Low levels of a charge with two screening lengths, bounded by tangent power laws

In the continuum in three dimensions, H = −½∇² + V(r) in atomic units, with V(r) = −(12e^(−r) + 10e^(−10r))/r. A level (n,ℓ) has n radial nodes and angular momentum ℓ. Bound (0,0), (0,1), (1,0), (0,2), (1,1), (2,0) and (3,0), with errors relative to each level's binding energy.

Bounds are rounded outwards (lower ones down, upper ones up). Errors and gaps come from the printed numbers.

Here V′ = 12(1 + r)e^(−r)/r² + 10(1 + 10r)e^(−10r)/r² is positive, and V″ = −12(2 + 2r + r²)e^(−r)/r³ − 20(1 + 10r + 50r²)e^(−10r)/r³. If V is a convex function of h(r), each tangent c + a h lies below V and bounds every level from below, by min–max. Concavity gives upper bounds. Any contact radius t is valid. The tables round the best t, and give the tangent's a and c, the level in the potential a h, and the bound that results. Errors are measured from the middle of the node count's intervals, in the last table.

For h = −1/r, rV″ + 2V′ = −12e^(−r) − 1000e^(−10r) is negative, so V is concave in h. Then a = 12(1 + t)e^(−t) + 10(1 + 10t)e^(−10t) and c = 12e^(−t) + 100e^(−10t). The Coulomb levels give E ≤ c − 0.5a²/N², with N = n + ℓ + 1. This is best where t³V′ = 12t(1 + t)e^(−t) + 10t(1 + 10t)e^(−10t) equals N².
level | N | t | a | c | level of a h | upper | error
(0,0) | 1 | 0.047 | 21.1747 | 73.95 | −224.18 | −150.2 | 4.3%
(0,1) | 2 | 0.29 | 13.73 | 14.48 | −23.56 | −9.0 | 23%
(1,0) | 2 | 0.29 | 13.73 | 14.48 | −23.56 | −9.0 | 43%
No tangent was found that puts (0,2), (1,1), (2,0) or (3,0) appreciably below the threshold.

From below, V ≥ −22/r gives E ≥ −242/N²: −242 for (0,0), −60.5 for (0,1), −60.5 for (1,0), −26.9 for (0,2), −26.9 for (1,1), −26.9 for (2,0) and −15.2 for (3,0).

A validated node count gives the true levels. They are shown with the gap between the best bounds above (or the threshold, for want of an upper one), the uncertified mean radius, and the local power 1 + rV″/V′ there:
level | E between | envelope gap | ⟨r⟩ | power
(0,0) | −157.02 and −157.01 | 58% | 0.0723 | −1.13
(0,1) | −11.71 and −11.70 | 440% | 0.349 | −1.37
(1,0) | −15.77 and −15.76 | 327% | 0.367 | −1.36
(0,2) | −0.3489 and −0.3488 | 7710% | 1.29 | −1.73
(1,1) | −1.300 and −1.299 | 2070% | 1.18 | −1.64
(2,0) | −2.191 and −2.190 | 1230% | 1.07 | −1.56
(3,0) | −0.03573 and −0.03572 | 42500% | 4.13 | −4.32

Of the six steps between these levels in order of energy, the envelopes prove (0,0) < (1,0). Concavity in −1/r itself (Baumgartner–Grosse–Martin) puts (1,0) below (0,1), (1,1) below (0,2) and (2,0) below (1,1), in fact by 4.1, 0.95 and 0.89.